Weighted clusters for a compass-type model on the J₁–J₂ face-centred cubic lattice, K = (1, 0.4, 0.5)

Spins 1/2 with Pauli matrices σ = (X, Y, Z) sit on the infinite J₁–J₂ face-centred cubic lattice. Its 3D cell has two sites (A1, A2), and A1(1,0,0) is A1 shifted by (1,0,0) cells. Each cell's 18 bonds form three symmetry classes:
class 1, K₁ = 1: x-bonds A1–A1(1,0,0), A1–A1(0,1,0), A1–A1(1,−1,0); y-bonds A2–A2(1,0,0), A2–A2(0,1,0), A2–A2(1,−1,0) (first neighbours, making sheets)
class 2, K₂ = 0.4: x-bonds A1–A2(0,0,−1), A1–A2(0,1,−1), A1–A2(−1,1,−1); y-bonds A1–A2, A1–A2(1,0,0), A1–A2(0,1,0) (first neighbours, making a connected net)
class 3, K₃ = 0.5: x-bonds A1–A2(1,0,−1), A1–A2(−1,0,−1), A1–A2(−1,2,−1); y-bonds A1–A2(1,1,0), A1–A2(1,−1,0), A1–A2(−1,1,0) (second neighbours, making separate nets)
H = Σ K σᵞᵢσᵞⱼ counts each bond once. Here γ is the bond's own axis. Bound the ground-state energy per site, e.

Bounds are rounded outwards (lower ones down, upper ones up). Unless stated otherwise, gaps and percentages come from the printed numbers.

Let k₁, k₂, k₃ be the means of ⟨σᵞσᵞ⟩ over each class. Then e = 3k₁ + 1.2 k₂ + 1.5 k₃. A symmetry that permutes the bonds' axes permutes X, Y and Z with them, by a rotation that includes time reversal if the permutation is odd. A site's half of its bonds splits by axis into anticommuting sums, with norms (4.35, 1.35) at A1. Their squares add, so e ≥ −√(4.35² + 1.35²) ≥ −4.5547.

Any state bounds e from above. These repeat a unit along the given cell vectors, perhaps with commuting or disjoint gates on top, so that interval arithmetic can evaluate them on the infinite lattice.
optimized unit | repeated by | e ≤
twelve unentangled spins | (2,0,1) (1,0,−1) (1,−2,0) | −1.2558
twelve spins with 108 commuting gates exp(−iθSᶻSᶻ), one a bond, in local axes | (2,0,1) (1,0,−1) (1,−2,0) | −1.2989
one 12-site cluster | (2,0,1) (1,0,−1) (1,−2,0) | −1.2661
one 12-site cluster joined by three 4-site gates | (2,0,1) (1,0,−1) (1,−2,0) | −1.2761

For Anderson's cluster bound, spread one cell's total couplings, 6 for k₁, 2.4 for k₂ and 3 for k₃, over the matching terms in a cluster, to make an operator W. Averaged over its symmetry copies, ⟨W⟩ = 2e in the ground state, so e ≥ λ/2 for its lowest eigenvalue λ. The weights can be tuned, and other terms added with weights that cancel over equivalent places, since neither changes that average. These are six of 50 clusters tried with tuned weights, each the best trade-off of bound and simplicity in its size range, except V, picked as a weaker contrast:
I, a tetrahedron with one of its 38 neighbours: A1, A1(1,0,0), A2(0,1,0), A2(1,1,0), A1(1,−1,0)
II, a 6-site simplex with one of its 38 neighbours: A1, A1(1,0,0), A1(0,1,0), A2(1,0,0), A2(0,1,0), A2(1,1,0), A1(−1,1,0)
III, a tetrahedron with five of its 36 neighbours: A1, A1(1,0,0), A1(0,1,0), A2(0,1,0), A1(−1,1,0), A2(1,0,0), A2(1,1,0), A2(−1,1,−1), A2(−1,2,−1)
IV, a 6-site simplex with five of its 38 neighbours: A1, A1(1,0,0), A1(0,1,0), A2(1,0,0), A2(0,1,0), A2(1,1,0), A1(−1,1,0), A2, A2(0,2,0), A1(1,0,1), A2(0,1,−1)
V, a tetrahedron with six of its 36 neighbours and one further site: A1, A1(1,0,0), A2(1,0,0), A1(1,−1,0), A2(1,1,−1), A2(1,−1,−1), A2(−1,1,−1), A1(0,0,−1), A1(0,1,0), A1(0,−1,0), A1(2,−1,0)
VI, a 5-site simplex with eight of its 38 neighbours: A1, A1(1,0,0), A1(0,1,0), A2(1,0,0), A2(0,1,0), A2(1,1,0), A2, A1(1,0,1), A2(0,1,−1), A1(1,−1,0), A1(−1,1,0), A2(2,0,0), A2(0,2,0)

The table has certified lower bounds on e, with the number of free weights in brackets. The gap is from a row's best bound to the best trial state's energy, relative to that energy's magnitude, 1.2989.
cluster | sites | bonds by class | equal weights | tuned weights | added pair terms | added four-site terms | gap | seconds
I | 5 | 4+2+2 | −2.2850 | −1.9095 (2) | −1.8968 (6) | none free | 46% | 0.1
II | 7 | 8+7+3 | −2.0871 | −1.8315 (8) | −1.8247 (24) | −1.8093 (135) | 39% | 0.8
III | 9 | 9+11+5 | −2.1868 | −1.6882 (12) | −1.6528 (39) | not run | 27% | 1
IV | 11 | 12+15+8 | −2.1036 | −1.6499 (18) | −1.6181 (75) | not run | 25% | 11
V | 11 | 9+6+12 | −2.1710 | −1.8987 (4) | −1.8856 (18) | not run | 45% | 2
VI | 13 | 16+17+12 | −1.9079 | −1.6233 (23) | not run | not run | 25% | 23
On IV, tuned weights close 56% of the gap from −2.1036 and added pair terms 4.0%. The 9 sites of III beat the 11 of V by 0.2328.

Number the sites of III from 1 to 9. Each row's terms share its weight evenly.
for | terms | equal weight | mean in a ground state of that W | tuned weight
k₁ | 1–2, 2–3 | 4/3 | −0.814 | 1.064
k₁ | 1–3 | 2/3 | 0.816 | 1.969
k₁ | 1–5, 3–5 | 4/3 | −0.869 | 2.156
k₁ | 4–6, 4–7 | 4/3 | 0.000 | 0.43
k₁ | 6–7 | 2/3 | −1.000 | 0.378
k₁ | 8–9 | 2/3 | −0.563 | 0.003
k₂ | 1–4, 3–4 | 24/55 | −0.132 | 0.519
k₂ | 1–6, 3–7 | 24/55 | 0.367 | 0.563
k₂ | 1–8, 3–9 | 24/55 | −0.773 | 0.66
k₂ | 2–6, 2–7 | 24/55 | 0.000 | 0.039
k₂ | 4–5 | 12/55 | −0.331 | 0
k₂ | 5–8, 5–9 | 24/55 | 0.759 | 0.619
k₃ | 1–7, 3–6 | 1.2 | −0.367 | 1.663
k₃ | 1–9, 3–8 | 1.2 | −0.773 | 1.237
k₃ | 2–4 | 0.6 | −0.478 | 0.1
Equal weights let k₁ be −1.000 on 6–7 but 0.816 on the equivalent 1–3. Tuning gives these two terms the weights 0.38 and 2.0, and both means become −0.317 in a mixture of the tuned W's lowest states. With these rounded weights, interval Cholesky factorization proves W ≥ −3.3773, so e ≥ −1.6887. The table's −1.6882 comes from a separate certificate, with the weights tuned to seven decimals.

That optimum still tells apart operators that the lattice makes equivalent. Added terms equalize the sets (a), (b) and (c) in turn, each the best of up to four tried, using eleven of the 27 further free weights.
set | added terms | mean just before its turn | weight
(a) | Y₁Y₂, Y₂Y₃ | 0.010 | 0.069
(a) | Y₁Y₃ | −0.093 | 0.148
(a) | Y₁Y₅, Y₃Y₅ | 0.133 | −0.401
(a) | X₄X₆, X₄X₇ | 0.000 | 0.008
(a) | X₆X₇ | 0.093 | 0.002
(a) | X₈X₉ | 0.210 | 0.174
(b) | X₂X₈, X₂X₉ | 0.357 | 0.305
(b) | Y₅Y₆, Y₅Y₇ | −0.026 | −0.305
(c) | Z₁Z₂, Z₂Z₃ | −0.015 | −0.025
(c) | Z₁Z₃ | −0.041 | −0.17
(c) | Z₁Z₅, Z₃Z₅ | 0.039 | 0.205
(c) | Z₄Z₆, Z₄Z₇ | −0.037 | −0.008
(c) | Z₆Z₇ | −0.037 | −0.002
(c) | Z₈Z₉ | −0.213 | 0
The 15 earlier weights are now 1.923, 2.065, 1.328, 0.327, 0.357, 0, 0.337, 0.554, 1.019, 0.12, −0.044, 0.414, 1.582, 1.232, 0.186. With this rounding, W ≥ −3.3067, so e ≥ −1.6534, a gain of 0.0353. With unrounded weights, the three steps bring 50%, 38% and 12% of the gain. The table's −1.6528 comes from a separate certificate, with all 39 free weights tuned to seven decimals.

The best lower bound is the table's entry for IV with added pair terms, whose certificate isn't printed. So −1.6181 ≤ e ≤ −1.2989, which is 0.0431 to 0.3623 below the unentangled state's −1.2558.
uncertified mean | optimum of cluster IV | best trial state | difference × coefficient in e
k₁ | −0.3060 | −0.2997 | 0.0189
k₂ | 0.0263 | 0.0882 | 0.0743
k₃ | −0.4876 | −0.3372 | 0.2256
The last column adds up to 0.3188, which differs from cluster IV's gap of 0.3192 owing to rounding.

Retuning cluster IV, without added terms, at other values of K₃ gives these bounds, beside its uncertified means:
K₃ | e ≥ | k₁ | k₂ | k₃
−0.1 | −1.3476 | −0.32 | −0.19 | 0.52
0.1 | −1.2604 | −0.33 | −0.19 | −0.18
0.3 | −1.3968 | −0.32 | −0.14 | −0.29
0.7 | −1.9714 | −0.30 | 0.09 | −0.56
0.9 | −2.3134 | −0.29 | 0.11 | −0.58
1.3 | −3.0307 | −0.27 | 0.14 | −0.61
Used as a trial state at another K₃, the original ground state has energy e + (3k₃)(K₃ − 0.5), which can't be below that row's bound. Since e ≤ −1.2989, K₃ = 1.3 gives k₃ ≥ (−3.0307 + 1.2989)/2.4 ≥ −0.722 and K₃ = 0.1 gives k₃ ≤ (−1.2604 + 1.2989)/(−1.2) ≤ −0.032.